Effective mass along ∇z from the ground state's density, in an orthorhombic lattice with space group P222

In the infinite continuum, H = −∇² + (∇²√ρ)/√ρ has ground state √ρ, where

ρ = 1 − 0.15 C₁ + 0.4 C₂ + 0.2 C₃ − 0.8 C₄
C₁ = cos x
C₂ = cos y
C₃ = cos z
C₄ = sin x sin y sin z

The coordinates are the phases of the reciprocal basis vectors, in which ∇² = ∂x² + 1.5∂y² + 2∂z². For small k along ∇z the lowest band is φ|k|². Bound φ = m/m*, which is also a mean-field condensate's superfluid fraction at this density.

Bounds are rounded outwards (lower ones down, upper ones up). Percentages come from the printed numbers.

For periodic u, the state √ρ exp(iκ(z + u)) has energy κ²J, where J = ⟨ρ|∇(z + u)|²⟩ is a mean over the cell. The best u is exact to order κ², so φ = min J/2. Subdividing the cell proves 0.06 ≤ ρ ≤ 1.94, so φ ≥ 0.06. By Cauchy–Schwarz, any conserved current also gives a lower bound. A uniform one gives φ ≥ 1/⟨1/ρ⟩ ≥ 0.72, and straight streamlines (Leggett) the mean of each line's harmonic mean, φ ≥ 0.87. At fixed z, ρ averages to 1 + 0.2 cos z, so the best u(z) gives the harmonic mean of that, φ ≤ 0.980.

Any u has a residual r = ∇·ρ∇(z + u), and correcting it would lower J by exactly ⟨r (−∇·ρ∇)⁻¹ r⟩. Replacing ρ there by its extremes puts the minimum between J − R/0.06 and J − R/1.94, where R = ⟨r (−∇²)⁻¹ r⟩. These twelve waves are needed, with −∇²f = tf:

wave | t | mean square
f₁ = sin z | 2 | 1/2
f₂ = sin x sin y cos z | 4.5 | 1/8
f₃ = sin x sin y | 2.5 | 1/4
f₄ = cos x sin z | 3 | 1/4
f₅ = cos y sin z | 3.5 | 1/4
f₆ = sin 2x sin y cos z | 7.5 | 1/8
f₇ = sin 2z | 8 | 1/2
f₈ = sin x sin 2y cos z | 9 | 1/8
f₉ = sin x sin y cos 2z | 10.5 | 1/8
f₁₀ = cos 2x sin 2z | 12 | 1/4
f₁₁ = cos 2y sin 2z | 14 | 1/4
f₁₂ = cos 2x cos 2y sin 2z | 18 | 1/8

∇z·∇C₁ = 0, ∇z·∇C₂ = 0, ∇z·∇C₃ = −2 f₁ and ∇z·∇C₄ = 2 f₂. So u = 0 has r = −0.4 f₁ − 1.6 f₂ and R = 0.4²×(1/2)/2 + 1.6²×(1/8)/4.5 ≈ 0.1111, giving 0.074 ≤ φ ≤ 0.972, which gains nothing from below. Next vary u in f₁ and f₂.

−∇·(C₁∇f₁) = 2 f₄
−∇·(C₂∇f₁) = 2 f₅
−∇·(C₃∇f₁) = 2 f₇
−∇·(C₄∇f₁) = −2 f₉
−∇·(C₁∇f₂) = (11/4) f₆
−∇·(C₂∇f₂) = 3 f₈
−∇·(C₃∇f₂) = (5/4) f₃ + (13/4) f₉
−∇·(C₄∇f₂) = (1/2) f₇ − (3/4) f₁₀ − (7/8) f₁₁ + (9/8) f₁₂

With coefficients c₁ and c₂, J = 2 + 0.4 c₁ + 0.4 c₂ + c₁² + 0.5625 c₂². Near its minimum, u = −0.2 f₁ − 0.36 f₂ has J ≈ 1.889 and
r = 0.02 f₂ + 0.09 f₃ − 0.06 f₄ + 0.16 f₅ − 0.1485 f₆ − 0.064 f₇ + 0.432 f₈ + 0.554 f₉ + 0.216 f₁₀ + 0.252 f₁₁ − 0.324 f₁₂.
Then R ≈ 0.0127 (its largest parts being 29% from f₉, 20% from f₈ and 14% from f₅), so 0.83 ≤ φ ≤ 0.95. The best u has the symmetry of ∇z·∇ρ, and all such waves up to a cutoff give:

symmetrized waves in u | J/2 ≤ | φ ≥ | φ ≤ | width/(1 − φ) | time
6 with t ≤ 4.5 | 0.943 | 0.858 | 0.941 | 129% | 1 ms
16 with t ≤ 9 | 0.942 | 0.877 | 0.940 | 98% | 1 ms
37 with t ≤ 16.5 | 0.938 | 0.921 | 0.937 | 25% | 10 ms
85 with t ≤ 27 | 0.9361 | 0.9314 | 0.9359 | 7.0% | 2 ms
191 with t ≤ 46.5 | 0.93562 | 0.93472 | 0.93560 | 1.4% | 8 ms
426 with t ≤ 79.5 | 0.93553 | 0.93538 | 0.93552 | 0.22% | 24 ms

So 1.06892 ≤ m*/m ≤ 1.06909. The table's percentages take 1 − φ as 0.06448. Second order in ρ − 1 gives 1 − 0.1111/2, which is provably too high, by about 14% of 1 − φ. Along ∇x, φ lies in [0.9673, 0.9674], so that direction is lighter. Along ∇y, φ lies in [0.8774, 0.8776], so that direction is heavier.

Changing the modulation gives:

ρ | second order | certified φ
1 − 0.075 C₁ + 0.2 C₂ + 0.1 C₃ − 0.4 C₄ | 0.9861 | [0.9856, 0.9857]
1 + 0.4 C₂ + 0.2 C₃ − 0.8 C₄ | 0.9444 | [0.9361, 0.9363]
1 − 0.15 C₁ + 0.2 C₃ − 0.8 C₄ | 0.9444 | [0.9393, 0.9394]
1 − 0.15 C₁ + 0.4 C₂ − 0.8 C₄ | 0.9644 | [0.9596, 0.9597]
1 − 0.15 C₁ + 0.4 C₂ + 0.2 C₃ | 0.9800 | [0.9784, 0.9785]